A moment hierarchy for spins 5/2 on an octahedron with a bridging site beside each edge

All 18 sites have spin s = 5/2. H = Σ J Sᵢ·Sⱼ over 36 bonds:
J = 1 on the path 1–2–…–6, 1–3, 1–4, 1–5, 1–7, 1–8, 1–9, 1–10, 2–5, 2–6, 2–7, 2–11, 2–12, 2–13, 3–6, 3–8, 3–11, 3–14, 3–15, 4–6, 4–9, 4–14, 4–16, 4–17, 5–10, 5–12, 5–16, 5–18, 6–13, 6–15, 6–17, 6–18
It has 1.0×10¹⁴ states and 48 site symmetries. Enclose its ground-state energy E₀.

Bounds are rounded outwards (lower ones down, upper ones up). Gaps and percentages come from the printed bounds.

Luttinger–Tisza. As a matrix, J + diag(μ) ⪰ 0 for μ = 4 on {1…6} and 1 on {7…18}. Then H + ½Σ μSᵢ² is a sum of squares, and E₀ ≥ −½Σ μ s(s+1) = −½(6×4×8.75 + 12×1×8.75) ≥ −157.50. With s² instead, unentangled states have ⟨H⟩ ≥ −112.50.

Or split H into solvable pieces and their symmetry images, and add up the minima. S(A) sums the spins on the sites A:
  0.5 S(1,2,7)² ≥ 0.5×(1/2)×(3/2) = 0.375 [12 images]
Subtract the squares' s(s+1) terms, 18×8.75 = 157.5. So E₀ ≥ 12×0.375 − 157.5 = −153. Luttinger–Tisza's optimum would make 0.5 S(1,2,7)² ≈ 0.00, below its minimum.

From above, couple spins of sizes a and b to c (a ⊗ b → c), step by step. In a coupled state Sᵢ acts as gᵢS(A) (projection theorem), with g = 1 at first. Joining A to B adds the energy K times the product S(A)·S(B), where K = Σ J gᵢgⱼ over the bonds between them:
  Align S(1,6) to 5: g = 1/2.
  Align S(2,4,8,10,15,18) to 15: g = 1/6.
  Align S(3,5,7,9,13,17) to 15: g = 1/6.
  Align S(11,12,14,16) to 10: g = 1/4.
  S(2,4,8,10,15,18) with S(3,5,7,9,13,17), 15 ⊗ 15 → 12: product (156 − 240 − 240)/2 = −162, K = 12×1×(1/6)×(1/6) = 1/3, energy −54; g scales by 1/2 and 1/2.
  S(1,6) with S(2,3,4,5,7,8,9,10,13,15,17,18), 5 ⊗ 12 → 7: product (56 − 30 − 156)/2 = −65, K = 16×1×(1/12)×(1/2) = 2/3, energy −130/3; g scales by (30 − 65)/56 = −5/8 and 13/8.
  S(1…10,13,15,17,18) with S(11,12,14,16), 7 ⊗ 10 → 3: product (12 − 56 − 110)/2 = −77, K = 8×1×(13/96)×(1/4) = 13/48, energy −1001/48.
So E₀ ≤ −54 − 130/3 − 1001/48 = −118.1875, with S = 3.

Matrix-product states of spin 3 keeping 10, 30, 100 and 300 multiplets (69 s) certify E₀ ≤ −112.30, −119.70, −122.82 and −123.98. From below, minimize ⟨H⟩ over moments that obey ⟨O†O⟩ ≥ 0 for O in a growing span of operators, and two commutator conditions that any ground state meets. Quadratics are Sᵢ·Sⱼ, Sᵢ×Sⱼ and the symmetric traceless tensors SᵢᵃSⱼᵇ (also with i = j). Gaps are relative to the best trial energy, −123.98:
  the identity and the 18 spins, which is Luttinger–Tisza with the best μ (9 moments, <0.1 s): E₀ ≥ −157.50, gap 27%
  + quadratics on the 36 bonds (86 moments, 0.1 s): E₀ ≥ −132.38, gap 6.8%
  + quadratics on 123 pairs within distance 2 (322 moments, 0.6 s): E₀ ≥ −129.25, gap 4.3%
  + quadratics on all 153 pairs (339 moments, 0.8 s): E₀ ≥ −129.13, gap 4.2%
  + ⟨[H, Sᵢ·Sⱼ×Sₖ]⟩ = 0 (339 moments, 0.5 s): E₀ ≥ −129.07, gap 4.1%
  + ⟨[O†, [H, O]]⟩ ≥ 0 (339 moments, 2 s): E₀ ≥ −128.64, gap 3.8%
  + Sᵢ(Sⱼ·Sₖ) and Sᵢ·Sⱼ×Sₖ on connected sites (2226 moments, 15 s): E₀ ≥ −126.40, gap 2.0%
So −7.023 ≤ E₀/18 ≤ −6.887. Entanglement gains at least −112.5 + 123.98 = 11.48, and the enclosure's width, 2.42, is 21% of that.

The quadratics gain 28.37 in reaching −129.13. That bound falls to −134.37 (18% of the gain lost) without Sᵢ·Sⱼ, falls to −154.17 (88% of the gain lost) without Sᵢ×Sⱼ and falls to −129.23 (under 1% of the gain lost) without the tensors.

Uncertified mean ⟨Sᵢ·Sⱼ⟩ in the last relaxation (trial state in brackets), for 147 of the 153 pairs:
  distance 1: −2.18 (−2.89) on 12 pairs like 1–2, −4.17 (−3.72) on 24 pairs like 1–7
  distance 2: 2.57 (4.91) on 3 pairs like 1–6, 3.57 (5.34) on 24 pairs like 1–11, −0.49 (−2.27) on 24 pairs like 1–13, 0.05 (−2.26) on 24 pairs like 7–8, 3.69 (5.41) on 12 pairs like 7–9
  distance 3: −2.89 (−3.16) on 24 pairs like 7–14
The pieces' gap of 23% arises as the trial state's unrounded correlations give 0.5 S(1,2,7)² ≈ 2.8 against 0.375.

With ⟨H⟩ at most the trial energy, quadratics and commutators certify that in any ground state ⟨Sᵢ·Sⱼ⟩, averaged over the 12 pairs like 1–2, is in [−3.3, 0.45], which leaves its sign open. Likewise S(S+1) ≤ 369.4, so the total spin is at most 18.